A two-dimensional donor with Rashba coupling, in a Zeeman field

In effective atomic units, H = ½p² + 3(σ_xp_y − σ_yp_x) − σ_z − 1/r, with Pauli matrices σ. Enclose E, the lowest level with J_z = L_z + σ_z/2 = −3/2, in the 2D continuum.

Bounds, including intermediate ones, are rounded outwards (lower ones down, upper ones up), and each ε up to which W ≥ 0 is proved is rounded down. Gaps and percentages come from the printed numbers.

Without the attraction, H₀ has the lowest band ½p² − √((3p_y)² + (3p_x)² + 1²). At its minimum the spin makes an angle with the field whose cosine is 1/9, and the energy is E₀ = −3²/2 − 1²/18 = −41/9.

Absorbing the coupling into a matrix gauge field costs at most (9 + 9)/2, so the diamagnetic inequality gives E ≥ −2 − 9 − 1 = −12. Giving 0.09p² to the attraction puts its lowest level in this sector, n = 3/2, at −(2/9)/0.18. Then the band of H₀ − 0.09p² starts at −3²/1.64 − 0.82·1²/18 ≥ −5.534. Together, E ≥ −6.769. From above, the trial function r e^(−λr) with n, m, spin = 3/2, −1, ↓ has ⟨H⟩ = 0.5λ² − (2/3)λ + 1, and λ = 0.67 gives E ≤ 0.778.

To prove E ≥ ε, show that H − ε has no negative eigenvalue. For a share t of the kinetic energy, write H − ε = [t(p² + λ²)/2 − 1/r] + W. The bracket is diagonal in the Sturmians, which are Coulomb functions with the common exponent λ and ⟨1/r⟩ = 1. Its entries are tλn − 1, with n = radial nodes + |m| + ½, so only the first few are negative. If W ≥ 0, then W ≥ WP(PWP)⁻¹PW for any projector P (Aronszajn), and with P on a few Sturmians that leaves a finite matrix. For one function φ, with w = ⟨s, Wφ⟩ on each Sturmian s, the determinant changes sign, so that one negative eigenvalue is lifted, if ⟨φ, Wφ⟩ + Σw²/(tλn − 1) < 0. Sturmians left out of a table have w = 0.

Take t = 0.146, λ = 3.5 and ε = −6.22. Then the band of H₀ − 0.073p² starts at −3²/1.708 − 0.854·1²/18 ≥ −5.31677. That is at least ε + tλ²/2 = −5.32575, so W ≥ 0. For the single Sturmian φ with n, m, spin = 3/2, −1, ↓,
  Wφ = [4.4835/r + 0.095 + 3(σ_xp_y − σ_yp_x) − σ_z]φ.
The table has each operator's element between s and φ at λ = 1. By scaling, w is their sum with the weights 0.095/3.5 ≈ 0.027143, 3 and −1/3.5 ≈ −0.28571, plus 4.4835 for s = φ.
s (n, m, spin) | overlap | σ_xp_y − σ_yp_x | σ_z | w | tλn − 1 | w²/(tλn − 1)
3/2, −1, ↓ | 3/2 | 0 | −3/2 | 4.953 | −0.2335 | −105.1
5/2, −1, ↓ | −√3/2 | 0 | √3/2 | −0.2709 | 0.2775 | 0.2645
5/2, −2, ↑ | 0 | −√3 | 0 | −5.196 | 0.2775 | 97.29
The last column and ⟨φ, Wφ⟩ = 4.953 add up to −2.6 < 0. That lifts the bracket's only negative entry, so E ≥ −6.22.

Now P takes all Sturmians with n ≤ N. The upper bound is Rayleigh–Ritz's in the same shells, with its own λ, and both are checked in interval arithmetic.
N | functions | λ | t | lower | upper | gap/binding | seconds, given λ
3/2 | 1 | 3.5 | 0.146 | −6.22 | 0.8 | 5.7 | 0.03
5/2 | 3 | 3.5 | 0.131 | −6.06 | −5.20 | 0.70 | 0.01
7/2 | 5 | 3.5 | 0.12 | −5.91 | −5.50 | 0.33 | 0.009
11/2 | 9 | 3.5 | 0.112 | −5.811 | −5.735 | 0.062 | 0.01
15/2 | 13 | 3.5 | 0.11 | −5.7869 | −5.7727 | 0.012 | 0.009
21/2 | 19 | 3.5 | 0.11 | −5.78168 | −5.78068 | 8.2e-4 | 0.009
29/2 | 27 | 3.5 | 0.11 | −5.781282 | −5.781255 | 2.2e-5 | 0.009
41/2 | 39 | 3.5 | 0.11 | −5.781271404 | −5.781271311 | 7.6e-8 | 0.01
The binding energy obeys 1.225715755 ≤ E₀ − E ≤ 1.225715849, and relative gaps use its lower end. The earlier lower bounds fall short of the best upper one by 507% (diamagnetic inequality), 81% (shared kinetic energy) and 36% (one-function projection).

Perturbation theory from −2/9 adds 1 at first order, and −18 (|m| = 2) at second order. Its total, −17.2, is below the best lower bound by 932% of the binding energy.

At N = 29/2 and λ = 3.5, a small t leaves more Sturmians with tλn < 1, and a large t makes W ≥ 0 fail sooner:
t | 1/(tλ) | W ≥ 0 is proved up to ε = | lower
0.01 | 28.6 | −4.662 | none found
0.03 | 9.52 | −4.877 | −5.78161
0.06 | 4.76 | −5.207 | −5.781342
0.11 | 2.60 | −5.780 | −5.781282
0.22 | 1.30 | −7.161 | −7.17

The best Ritz function's moments (uncertified), with the first trial's in brackets, are ⟨1/r⟩ ≈ 1.56 (0.447), ⟨r⟩ ≈ 0.806 (2.99), ⟨σ_xp_y − σ_yp_x⟩ ≈ −3.29 (0) and ⟨σ_z⟩ ≈ 0.0720 (−1.00). The weights of abs(m) = 1 and 2 are 0.4640 and 0.5360.

Varying the Zeeman field:
Zeeman field | E₀ | binding at least | at most
0 | −4.5 | 1.2623 | 1.2624
0.5 | −325/72 | 1.2446 | 1.2447
1 | −41/9 | 1.2257 | 1.2258
2 | −85/18 | 1.1840 | 1.1841
4 | −97/18 | 1.0831 | 1.0832

The sector's lowest level of H + gσ_z is concave in g, and its slope is the mean ⟨σ_z⟩. So the chords between lower bounds at ±g and E ≤ −5.781271311 enclose that mean.
g | lower at g | lower at −g | mean ≥ | ≤
0.3 | −5.764449668 | −5.807644580 | 0.056 | 0.088
0.03 | −5.779159356 | −5.783478970 | 0.0703 | 0.0736
0.003 | −5.781055901 | −5.781487862 | 0.07180 | 0.07219